Raising a lower bound with batches of operators: 6 electrons in 6 orbitals of carbonyl selenide with its O–C bond stretched to 1.95 Å

Carbonyl selenide (COSe, SMILES O=C=[Se]), with its O–C bond stretched from 1.15 to 1.95 Å. It lies along z. Bond lengths in Å: C–Se 1.67. We keep 6 electrons in 6 localized RHF/def2-SVP orbitals, and freeze the other 42. Filled in the mean field: 1 = σ(O–C), 2 = px(O), 3 = py(O). Empty: 4 = πx*(C–Se), 5 = πy*(C–Se), 6 = σ*(O–C).

Let a_p and b_p remove an up and a down electron from orbital p, and E_pq = a_p†a_q + b_p†b_q. Then H = Σ h_pq E_pq + ½ Σ (pq|rs) (E_pq E_rs − δ_qr E_ps) is defined by these rounded integrals, with h_pq = h_qp and (pq|rs) = (qp|rs) = (rs|pq). Any others are set to zero. That can drop small repulsion integrals, apart from their mean field, which we add to h. With that and the rounding, this H is only a model of the active space. Energies are in millihartree.
h11 = −2703, h22 = −3329, h33 = −3329, h44 = −1720, h55 = −1720, h66 = −3219, h16 = −401, h24 = 175, h35 = 175
(11|11) = 608, (11|22) = 365, (11|33) = 365, (11|44) = 456, (11|55) = 456, (11|66) = 443, (22|22) = 770, (22|33) = 694, (22|44) = 238, (22|55) = 235, (22|66) = 668, (33|33) = 770, (33|44) = 235, (33|55) = 238, (33|66) = 668, (44|44) = 477, (44|55) = 435, (44|66) = 291, (55|55) = 477, (55|66) = 291, (66|66) = 726
(12|12) = 9, (13|13) = 9, (14|14) = 63, (15|15) = 63, (16|16) = 99, (23|23) = 38, (24|24) = 13, (26|26) = 35, (35|35) = 13, (36|36) = 35, (45|45) = 21, (46|46) = 11, (56|56) = 11
(11|16) = −87, (11|24) = 12, (11|35) = 12, (22|16) = 129, (22|24) = −71, (22|35) = −61, (33|16) = 129, (33|24) = −61, (33|35) = −71, (44|16) = −90, (44|24) = 25, (44|35) = 21, (55|16) = −90, (55|24) = 21, (55|35) = 25, (66|16) = 113, (66|24) = −51, (66|35) = −51
(12|14) = 12, (12|26) = 13, (12|46) = −6, (13|15) = 12, (13|36) = 13, (13|56) = −6, (14|26) = −2, (14|46) = −25, (15|36) = −2, (15|56) = −25, (16|24) = −27, (16|35) = −27, (23|25) = −5, (23|34) = −5, (23|45) = 2, (24|35) = 11, (25|45) = 2, (26|46) = −4, (34|45) = 2, (36|56) = −4

E₀ is the lowest energy of this finite-basis H for 6 electrons with total spin 0. ⟨H⟩ is linear in the moments γ_pq = ⟨E_pq⟩ and Γ(pq|rs) = ⟨E_pq E_rs⟩ − δ_qr γ_ps, the spin-free one- and two-electron reduced density matrices (RDMs). As H is real, we can take the state to be real, with γ_pq = γ_qp and Γ(pq|rs) = Γ(rs|pq) = Γ(qp|sr). Minimizing ⟨H⟩ over all values of the moments that meet a chosen set of necessary conditions is a semidefinite program, and gives a lower bound (the variational 2-RDM method, or bootstrap).

Our operators are the excitations E_pq, the triplet excitations M_pq = √6 b_p†a_q, the singlet pairs S_pq = b_q a_p + b_p a_q, the triplet pairs T_pq = √6 a_q a_p, the hole pairs S† and T†, and c_p = √2 a_p and c†. The square roots only clear fractions. Averaging a state over all directions of its spin leaves γ and Γ unchanged, so we always do so, for trial states too. Then γ and Γ determine the averages of our operators' products.

The N-representability conditions that we impose are:
- Sum rules, two for the number of electrons and one for the total spin: Σ γ_pp = 6, Σ_r Γ(pq|rr) = 5γ_pq and Σ_r Γ(pr|rq) = −γ_pq.
- Box bounds: 0 ≤ γ_pp ≤ 2, 0 ≤ Γ(pp|qq) ≤ 4, and any other γ is within ±1 and Γ within ±2.
- ⟨A†A⟩ ≥ 0 for each single operator A above.
- The square O†O has ⟨O†O⟩ ≥ 0 for every real combination O of the operators in a chosen basis, so that their moment matrix ⟨A†B⟩ is positive semidefinite. It has a block for each type of operator, and the constant 1 counts as type E. Complete blocks give the P (S, T), Q (S†, T†) and G (E, M) conditions.

This H is small enough to diagonalize, so we do that first. To make a trial state, we take the main kets of the exact lowest state, and optimize and round their amplitudes. This trial state, which we don't normalize, gives an upper bound. In its kets, pq creates the singlet pair a_p†b_q† + a_q†b_p†, and pp creates a_p†b_p†.
ψ = 50|11 22 33⟩ + 6|11 22 35⟩ − 6|11 22 66⟩ + 6|11 24 33⟩ − 6|11 33 66⟩ + 6|16 22 35⟩ + 6|16 24 33⟩ − 4|22 33 66⟩ + 3|16 22 33⟩ − 3|22 33 44⟩ − 3|22 33 55⟩ + 2|14 26 33⟩ + 2|15 22 36⟩ − |11 22 55⟩ − |11 24 35⟩ − |11 33 44⟩ − |22 35 66⟩ − |24 33 66⟩
Its energy is U ≈ −11035.803, and its correlation energy, counted from its first ket, is 46. The orbitals hold 1.89, 1.91, 1.91, 0.07, 0.07 and 0.14 electrons, each rounded separately. By the gap we mean U minus the lower bound, and by a gain or loss a rise or fall of the lower bound. We also solve with complete blocks beforehand, and use that bound and E₀ to judge our progress and decide when to stop.

We start from the 94 operators that come nearest to annihilating ψ, and add 11 by a quick search that, after each solve, takes the candidate with the highest estimated gain per operator. That gives this basis:
Block E: all but E22, E41, E43, E46, E51, E52, E53, E56, E62 and E63
Block M: all but M41, M42, M43, M46, M51, M52, M53, M56, M61, M62 and M63
Block S: all but S12, S13, S22, S23, S24 and S35
Block S†: all but S16†, S24†, S35†, S45†, S46†, S55† and S56†
Block T: all but T12, T13, T23, T26 and T36
Block T†: T12†, T13†, T16†, T23†, T24†, T26†, T35†, T36†
Block c: c4, c5, c6
Block c†: c1†, c2†, c3†
The bound is then −11112.2.

For a large molecule, one solve for each operator is too slow, so here we add batches of up to 5. A candidate is an operator or small group that would give its block a negative eigenvalue at the minimizer, and its square is that of the lowest eigenvector. In each round we shortlist up to 80 candidates, by cheap estimates that use ψ. Choices are made before rounding, and ties or very near ties are broken arbitrarily. Gains, losses and computed bounds follow from the rounded gaps, so a very small gain or loss shows as zero. Moments, matrix entries, weights and other diagnostics are each rounded from unrounded values, so they can disagree in the last digits, or show as zero when small. Numbers are computed in floating point unless they are called proved. Proved bounds are rounded outwards, and the windows between them come from the printed numbers, as do percentages. By the minimizer we mean the optimal moments, taken near their analytic centre if they aren't unique.

If a square averages to −v at the minimizer, forcing it up to zero should raise the bound by about kv²/2, where k is its stiffness. A new operator often gains more than that, since it allows other squares too. One extra solve gives the stiffness of every square: 1/k = gᵀ(∇²Φ)⁻¹g, where g is the gradient of that average with respect to the independent moments, and Φ = −μ Σ log det is the interior-point solver's barrier, summed over the blocks and scalar inequalities, at the central path's point with μ = gap/200.

Candidates can overlap, if they push the minimizer the same way. With C_ij = g_iᵀ(∇²Φ)⁻¹g_j, the overlap of two is C_ij/√(C_ii C_jj), and a batch's joint estimate is the maximum of w·v − wᵀCw/2 over weights w ≥ 0. We fill batches in several ways: by violation per operator, by estimate per operator, by whatever adds most to the joint estimate per operator, and by estimate within each of the two most promising blocks, if that gives a full batch that is new. To offset the factors √6, we divide the violations in blocks M, T and T† by 3 before comparing them. We then solve again for each batch and keep the best. The gains of single candidates and pairs are shown only for comparison, and the pairs are mostly those with the lowest and highest overlaps.

The dual solution is a certificate: it writes ⟨H⟩ as the bound plus nonnegative terms, such as weighted squares. A term's slack is its value in ψ, so the slacks add up to the gap and show where the bound, or ψ, falls short. In a tight certificate, an operator's square can therefore have a large weight only if the operator nearly annihilates ψ. A certificate's split into squares isn't unique, so squares that we quote in different places can come from different splits.

Round 1. The gap is 76.4.
Slack in each block or other part of the certificate, leaving out any that rounds to zero: box bounds 16, E 28, M 8, S 17, S† 4, T† 3.
Terms with most slack, taking at most one from each block: the square of E16 − 0.91 E35 − 0.89 E55 + 1.05 + … with weight 50 has 14; the square of S55 + 0.86 S44 − 0.56 S16 + 0.51 S11 + … with weight 31 has 14; 4.0(2 − Γ(14|26)) has 8.
The candidates in any of the batches:
add | lowest eigenvector of the enlarged matrix | eigenvalue −v | eigenvector's square in ψ | k | kv²/2 | gain
E53 | 0.9 E16 − 0.3 E53 − 0.2 E24 − 0.1 E11 + … | −0.26 | 0.14 | 360 | 12 | 18.3
E62 | 0.8 E14 − 0.6 E62 − 0.1 E26 + 0.1 E64 + … | −1.4 | 0.57 | 50 | 49 | 11.2
E63 | 0.8 E15 − 0.6 E63 − 0.2 E13 − 0.1 E36 + … | −1.4 | 0.59 | 49 | 48 | 11.3
M61 | 0.6 M35 + 0.6 M61 + 0.5 M24 − 0.1 M66 + … | −4.6 | 1.4 | 10 | 106 | 19.6
S12 | 0.8 S46 − 0.6 S12 + 0.1 S26 + 0.05 S14 | −1.6 | 0.40 | 29 | 37 | 8.6
S13 | 0.8 S56 − 0.6 S13 + 0.06 S36 − 0.04 S15 | −2.0 | 0.46 | 31 | 62 | 10.5
S22 | 0.9 S66 + 0.2 S33 + 0.2 S22 + 0.1 S44 + … | −0.091 | 0.066 | 23 | 0.1 | 1.4
S24 | 0.8 S44 + 0.5 S24 − 0.3 S66 − 0.2 S16 + … | −0.094 | 0.10 | 230 | 1.0 | 2.6
S35 | 0.8 S55 + 0.4 S35 + 0.3 S66 + 0.3 S11 + … | −0.10 | 0.13 | 230 | 1.2 | 3.4
S16† | 0.7 S16† + 0.5 S33† + 0.5 S22† + 0.3 S66† + … | −0.32 | 0.11 | 150 | 7.7 | 5.9
S24† | 0.6 S24† − 0.6 S22† + 0.5 S11† + 0.2 S44† + … | −0.15 | 0.088 | 86 | 1.0 | 1.5
S46† | 0.8 S12† − 0.6 S46† − 0.09 S14† − 0.06 S26† | −1.6 | 0.39 | 29 | 37 | 8.2
S55† | 0.9 S11† + 0.3 S33† + 0.2 S55† + 0.2 S66† + … | −0.12 | 0.13 | 49 | 0.4 | 3.0
S56† | 0.8 S13† − 0.6 S56† − 0.06 S15† + 0.04 S36† | −2.0 | 0.45 | 31 | 62 | 10.7
Some pairs of them:
one | other | overlap | gain from both
S12 | S24 | −0.14 | 10.9
S12 | S46† | 0.98 | 8.7
S13 | S56† | 0.98 | 10.9
S35 | S55† | 0.06 | 5.2
The batches:
filled by | candidates | sum of estimates | joint estimate | gain
most violated | S56†; S13; S12; S46†; M61 | 304 | 112 | 21.5
highest estimates | M61; S56†; S13; E63; E62 | 327 | 119 | 32.5
best joint estimate | M61; E53; S24; S16†; S24† | 127.7 | 123 | 42.7
block S† only | S56†; S46†; S16†; S24†; S55† | 108.1 | 118 | 30.7
block S only | S13; S12; S35; S24; S22 | 101.3 | 112 | 26.6
We keep E53, M61, S24, S16† and S24†. The new certificate has E53 in the square of E11 + 0.9 E55 − 0.8 E16 + 0.09 E53 − 2.13 + …, with weight 211, and its cross terms with E53 supply −30 of the coefficient −54 of Γ(16|35) in ⟨H⟩.

Round 2. The gap is 33.7.
Terms with most slack: the square of S55 + 0.63 S44 + 0.37 S66 − 0.37 S16 + … with weight 43 has 8; the square of E11 + 0.91 E55 + 0.91 E44 − 2 + … with weight 253 has 7.
The candidates in any of the batches:
add | eigenvector | −v | in ψ | k | kv²/2 | gain
E41 | 0.9 E14 + 0.3 E21 − 0.3 E26 + 0.2 E41 + … | −0.028 | 0.029 | 800 | 0.3 | 0.9
E51 | 0.7 E15 + 0.5 E31 + 0.4 E36 + 0.2 E51 + … | −0.10 | 0.063 | 340 | 1.7 | 3.5
E56 | 0.6 E15 − 0.5 E36 + 0.4 E13 + 0.4 E56 + … | −0.021 | 0.040 | 850 | 0.2 | 0.9
E62 | 0.7 E64 − 0.6 E26 − 0.4 E12 − 0.2 E62 + … | −0.088 | 0.036 | 280 | 1.1 | 2.6
E63 | 0.6 E65 − 0.5 E36 − 0.4 E15 − 0.3 E63 + … | −0.13 | 0.034 | 310 | 2.6 | 3.4
M41 | 0.6 M21 − 0.5 M14 + 0.5 M12 + 0.2 M41 + … | −0.11 | 0.10 | 93 | 0.6 | 1.0
M51 | 0.7 M31 − 0.6 M15 + 0.2 M51 + 0.2 M13 + … | −0.18 | 0.15 | 55 | 0.9 | 1.7
M56 | 0.7 M65 + 0.5 M36 + 0.4 M56 − 0.3 M31 + … | −0.023 | 0.16 | 92 | <0.1 | 0.1
M62 | 0.6 M64 + 0.5 M26 − 0.3 M14 − 0.2 M62 + … | −0.18 | 0.081 | 61 | 1.0 | 2.2
M63 | 0.7 M65 + 0.5 M36 − 0.4 M13 − 0.2 M63 + … | −0.23 | 0.083 | 53 | 1.4 | 2.0
S22 | 0.8 S66 − 0.5 S24 + 0.2 S44 + 0.2 S22 + … | −0.12 | 0.065 | 18 | 0.1 | 2.4
S35 | 0.6 S35 − 0.6 S66 + 0.5 S55 − 0.2 S33 + … | −0.19 | 0.074 | 94 | 1.7 | 2.0
S35† | 0.8 S33† − 0.5 S35† − 0.3 S11† + 0.2 S16† + … | −0.089 | 0.038 | 300 | 1.2 | 1.5
S35†, S55† | 0.7 S11† + 0.6 S35† − 0.3 S33† + 0.2 S55† + … | −0.20 | 0.092 | 6.7 | 0.1 | 5.3
Some pairs of them:
one | other | overlap | gain from both
M62 | S35 | −0.16 | 4.9
M62 | S35† | −0.09 | 3.9
M63 | S35 | 0.73 | 3.0
S22 | S35†, S55† | 0.91 | 7.1
The batches:
filled by | candidates | sum of estimates | joint estimate | gain
most violated | S35; E63; S22; S35†, S55† | 4.5 | 3.0 | 10.0
highest estimates | E63; S35; E51; M63; S35† | 8.6 | 3.3 | 7.8
best joint estimate | E63; E62; M51; S35†; M62 | 6.8 | 5.6 | 9.7
block E only | E63; E51; E62; E41; E56 | 5.9 | 4.5 | 11.8
block M only | M63; M62; M51; M41; M56 | 3.9 | 3.8 | 8.6
We keep E41, E51, E56, E62 and E63. To see why E14 and E41 go together, note that E14|22 33 44⟩ = E41|11 22 33⟩. These kets have amplitudes −3 and 50 in ψ, so they cancel in E14 + 0.06 E41. Its square averages to 0.0039 in ψ, against 0.0093 for E14 alone. The new certificate has E41 in the square of E14 − 0.22 E26 − 0.16 E64 + 0.12 E41 + …, with weight 81, and its cross terms with E41 supply 19 of the coefficient 63 of Γ(14|14) in ⟨H⟩.

Round 3. The gap is 21.90.
The off-diagonal moments that lower the minimizer's energy most, relative to ψ, are γ16 = 0.180 (0.159 in ψ; coefficient −802 in ⟨H⟩, counting every term with this moment), Γ(16|16) = −0.30 (−0.15 in ψ; coefficient 99 in ⟨H⟩), Γ(15|15) = −0.22 (−0.10 in ψ; coefficient 63 in ⟨H⟩) and Γ(14|14) = −0.20 (−0.10 in ψ; coefficient 63 in ⟨H⟩).
The candidates in any of the batches:
add | eigenvector | −v | in ψ | k | kv²/2 | gain
M41 | 0.5 M21 + 0.5 M12 + 0.5 M26 + 0.2 M41 + … | −0.091 | 0.077 | 84 | 0.35 | 0.55
M46 | 0.7 M64 − 0.5 M12 − 0.3 M26 + 0.3 M46 + … | −0.013 | 0.14 | 76 | 0.01 | 0.01
M51 | 0.5 M13 + 0.5 M31 − 0.4 M65 + 0.1 M51 + … | −0.037 | 0.077 | 80 | 0.05 | 0.10
M62 | 0.7 M64 − 0.5 M12 − 0.4 M21 − 0.2 M62 + … | −0.11 | 0.065 | 110 | 0.67 | 0.85
M63 | 0.6 M65 − 0.6 M13 − 0.3 M15 − 0.2 M63 + … | −0.062 | 0.064 | 100 | 0.19 | 0.18
S12 | 0.8 S14 + 0.4 S26 + 0.3 S46 − 0.2 S12 | −0.036 | 0.013 | 380 | 0.25 | 0.33
S13 | 0.8 S15 + 0.5 S36 − 0.1 S13 + 0.1 S56 | −0.023 | 0.015 | 320 | 0.08 | 0.19
S22 | 0.9 S66 + 0.2 S44 + 0.2 S11 + 0.1 S22 + … | −0.037 | 0.046 | 30 | 0.02 | 0.45
S23 | 0.9 S45 − 0.2 S34 + 0.2 S23 − 0.2 S25 | −0.044 | 0.028 | 0.50 | <0.01 | 0.00
S35 | 0.7 S55 + 0.5 S35 − 0.3 S16 + 0.3 S44 + … | −0.044 | 0.026 | 230 | 0.22 | 0.55
S45† | 0.9 S23† + 0.2 S25† + 0.2 S45† + 0.2 S34† | −0.045 | 0.031 | 0.51 | <0.01 | 0.00
S55† | S11† + 0.2 S66† + 0.1 S16† + 0.1 S55† + … | −0.045 | 0.055 | 110 | 0.11 | 0.83
Some pairs of them:
one | other | overlap | gain from both
M41 | M63 | −0.08 | 1.04
S12 | S13 | −0.28 | 0.99
S22 | S55† | 0.92 | 1.24
S23 | S45† | 1.00 | 0.00
The batches:
filled by | candidates | sum of estimates | joint estimate | gain
most violated | S55†; S45†; S23; S35; S22 | 0.35 | 0.32 | 1.71
highest estimates | M62; M41; S12; S35; M63 | 1.68 | 1.3 | 2.59
best joint estimate | M62; M63; S35; S55†; S13 | 1.27 | 1.4 | 3.41
block M only | M62; M41; M63; M51; M46 | 1.27 | 1.0 | 2.64
block S only | S12; S35; S13; S22; S23 | 0.57 | 0.76 | 2.40
We keep M62, M63, S13, S35 and S55†.

Round 4. The gap is 18.49.
Terms with most slack: the square of E11 + E55 + E44 − 2.03 + … with weight 216 has 5.2; the square of S44 + 0.88 S55 − 0.44 S16 + 0.41 S66 + … with weight 23 has 2.1; the square of M64 − 0.79 M12 − 0.56 M21 − 0.39 M14 + … with weight 10 has 1.6.
The candidates in any of the batches:
add | eigenvector | −v | in ψ | k | kv²/2 | gain
E46 | 0.6 E14 + 0.6 E21 − 0.4 E46 − 0.3 E26 + … | −0.0060 | 0.038 | 1200 | 0.02 | 0.10
M41 | 0.6 M64 − 0.5 M12 − 0.5 M26 − 0.1 M41 + … | −0.0092 | 0.052 | 160 | 0.01 | 0.02
M43 | M25 − 0.1 M43 + 0.1 M45 − 0.1 M23 + … | −0.065 | 0.050 | 0.72 | <0.01 | 0.00
M46 | 0.6 M64 − 0.4 M21 − 0.4 M12 + 0.3 M46 + … | −0.033 | 0.075 | 290 | 0.16 | 0.49
M51 | 0.6 M65 − 0.5 M36 + 0.5 M15 − 0.1 M51 + … | −0.026 | 0.031 | 130 | 0.04 | 0.11
M52 | 0.9 M34 − 0.4 M25 − 0.2 M32 − 0.1 M52 + … | −0.076 | 0.054 | 0.75 | <0.01 | 0.03
M56 | 0.6 M65 − 0.4 M31 − 0.4 M13 + 0.3 M56 + … | −0.037 | 0.075 | 310 | 0.21 | 0.58
S12 | 0.9 S14 + 0.3 S26 − 0.1 S12 + … | −0.0087 | 0.0068 | 1100 | 0.04 | 0.16
S22 | 0.9 S66 − 0.4 S55 + 0.2 S44 + 0.1 S22 + … | −0.038 | 0.030 | 360 | 0.26 | 0.50
S23 | S45 + 0.2 S23 − 0.2 S25 − 0.1 S34 | −0.049 | 0.035 | 0.37 | <0.01 | 0.00
S35† | 0.7 S22† + 0.5 S33† − 0.4 S35† + 0.2 S16† + … | −0.019 | 0.015 | 370 | 0.07 | 0.25
S45† | S23† + 0.2 S45† + 0.2 S25† + 0.2 S34† | −0.051 | 0.037 | 0.37 | <0.01 | 0.00
Some pairs of them:
one | other | overlap | gain from both
M41 | S12 | −0.19 | 0.21
M41 | S45† | 0.00 | 0.02
M43 | S45† | 1.00 | 0.08
S23 | S45† | 1.00 | 0.00
The batches:
filled by | candidates | sum of estimates | joint estimate | gain
most violated | S45†; S23; S22; M52; M43 | 0.26 | 0.26 | 0.72
highest estimates | S22; M56; M46; S35†; M51 | 0.74 | 0.67 | 1.80
best joint estimate | S22; M46; M56; S12; E46 | 0.69 | 0.69 | 1.87
block M only | M56; M46; M51; M41; M52 | 0.42 | 0.35 | 1.35
We keep E46, M46, M56, S12 and S22.

With 20 operators added, the bound is −11052.42 and the gap is 16.62. We stop here, because little is left to gain in this way.

To judge what completing one block would gain, we can add up kv²/2 over the negative eigenvectors that it would have at the last minimizer:
block | lowest eigenvalue | Σ kv²/2 | gain
E | −0.00031 | <0.01 | 0.00
M | −0.072 | 0.04 | 0.41
S | −0.045 | <0.01 | 0.00
S† | −0.042 | 0.03 | 0.10
T | −0.014 | <0.01 | 0.00
T† | −0.014 | <0.01 | 0.02
Completing every block, which gives all of P, Q and G, would leave a gap of 15.62. Adding the T1 and T2 conditions as well, ⟨O†O + OO†⟩ ≥ 0 for every cubic O, would leave 3.00.

The sum-of-squares certificate for the conditions that we chose, rounded to rational numbers and verified in exact arithmetic, proves E₀ ≥ −11052.43. These are some of its main squares:
weight | operator | slack
244 | E11 + 0.94 E55 + 0.94 E44 − 2.02 + … | 5.2
81 | E15 − 0.38 E65 − 0.3 E36 + 0.21 E13 + … | 0.7
62 | S44 − 0.16 S16 + 0.14 S11 + 0.11 S24 + … | 0.8
26 | S11† + 0.23 S66† + 0.22 S16† + 0.21 S22† + … | 1.2
7.3 | M65 − 0.77 M13 − 0.67 M31 + 0.56 M36 + … | 1.4
7.0 | M64 − 0.78 M12 − 0.72 M21 − 0.6 M14 + … | 1.5
Since E15 takes an electron from the nearly empty πy*(C–Se), it nearly annihilates ψ, and its square averages to only 0.0093 there.
Note that S44|22 33 44⟩ = S11|11 22 33⟩. These kets have amplitudes −3 and 50 in ψ, so they cancel in S44 + 0.06 S11. Its square averages to 0.0024 in ψ, against 0.013 for S44 alone.
Since S11† puts an electron into the nearly full σ(O–C), it nearly annihilates ψ, and its square averages to only 0.051 there.

With the trial state, we have proved −11052.43 ≤ E₀ ≤ −11035.80, a window of 16.63, or 36% of ψ's correlation energy. Our earlier diagonalization gave E₀ ≈ −11037.71, so the lower bound is off by 14.72 and the upper by 1.91.